Casimir bounds for Ni₇Cu₃ as a three-armed dendrimer

Sites 1, 5…10 are Ni²⁺ (s = 1); sites 2, 3, 4 are Cu²⁺ (s = 1/2). H = Σ J Sᵢ·Sⱼ over 9 bonds (model values, cm⁻¹):
J = 60 on 1–2, 1–3, 1–4
J = 20 on 2–5, 2–6, 3–7, 3–8, 4–9, 4–10
Bound E₀, the lowest of its 17,496 energies, by splitting H into solvable pieces.

Bounds are rounded outwards (lower ones down, upper ones up). Gaps, the slack and its shares come from the printed numbers.

If H is a sum of pieces, E₀ is at least the sum of their lowest eigenvalues. S(A) sums the spins on the sites A, so S(A)² = Σ s(s+1) + 2Σ Sᵢ·Sⱼ. Two such spins of sizes a and b, coupled to c (written a ⊗ b → c), have S(A)·S(B) = [c(c+1) − a(a+1) − b(b+1)]/2. Images are under the 48 symmetries generated by (9 10), (7 8), (3 4)(7 9)(8 10), (5 6) and (2 3)(5 7)(6 8).

Minimizing each bond, E₀ ≥ −3×60×(1/2)×(1 + 1) − 6×20×(1/2)×(1 + 1) = −300. That would need S₂·S(1,5,6) = −3×1 = −3, below its minimum −2.

A star is a site with some of its neighbours. A linear program shares the couplings among stars:
  40 S₁·S(2,3,4) ≥ −40×1×(3/2 + 1) = −100
  20 S₂·S(1,5,6) ≥ −20×(1/2)×(3 + 1) = −40; likewise S₃·S(1,7,8) and S₄·S(1,9,10)
Pairs in several pieces get their full J: 40 + 20 = 60 on 1–2 (and pairs equivalent by symmetry). So E₀ ≥ −100 − 3×40 = −220.

Any state's mean energy bounds E₀ from above. A collinear state with 2, 3, 4 down satisfies every bond and gives −3×30 − 6×10 = −150. In a coupled state Sᵢ acts as gᵢS(A) (projection theorem), with g = 1 at first. Joining A to B adds the energy K times the product S(A)·S(B), where K = Σ J gᵢgⱼ over the bonds between them:
  Align S(2,3,4) to 3/2: g = 1/3.
  Align S(5…10) to 6: g = 1/6.
  S₁ with S(2,3,4), 1 ⊗ 3/2 → 1/2: product (0.75 − 2 − 3.75)/2 = −2.5, K = 3×60×(1/3) = 60, energy −150; g scales by (2 − 2.5)/0.75 = −2/3 and 5/3.
  S(1,2,3,4) with S(5…10), 1/2 ⊗ 6 → 11/2: product (35.75 − 0.75 − 42)/2 = −3.5, K = 6×20×(1/6)×(5/9) = 100/9, energy −350/9.
So E₀ ≤ −150 − 350/9 = −1700/9, with S = 11/2.

method | certified E₀ | relative gap to −203.28
9 bonds | ≥ −300.00 | 48%
+ 16 stars | ≥ −220.00 | 8.2%
+ mixtures of S(A)², S(B)², S(A)·S(B) (0.1 s) | ≥ −220.00 | 8.2%
SDP, ⟨O†O⟩ ≥ 0 for O linear in the spins (7 moments, <0.1 s) | ≥ −367.43 | 81%
SDP, O quadratic (71 moments, <0.1 s) | ≥ −205.63 | 1.2%
collinear | ≤ −150.00 | 26%
coupled | ≤ −188.88 | 7.1%
diagonalization (blocks ≤ 708, 0.2 s) | −203.29 to −203.28 | 0

Uncertified ⟨Sᵢ·Sⱼ⟩, averaged over images, in the ground state (coupled state in brackets): −0.768 (−0.833) on 1–2, −0.542 (−0.324) on 2–5. The last split's slack, −203.28 + 220 = 16.72, divides among its pieces by how far their means in that state (from unrounded correlations) exceed their minima:
piece | mean | minimum | share with images
20 S₂·S(1,5,6) | −37.05 | −40 | 53%
40 S₁·S(2,3,4) | −92.14 | −100 | 47%

Diagonalization finds S = 11/2 for the ground state. It puts other total spins, led by 9/2, above −197.78, so at least 5.5 cm⁻¹ higher.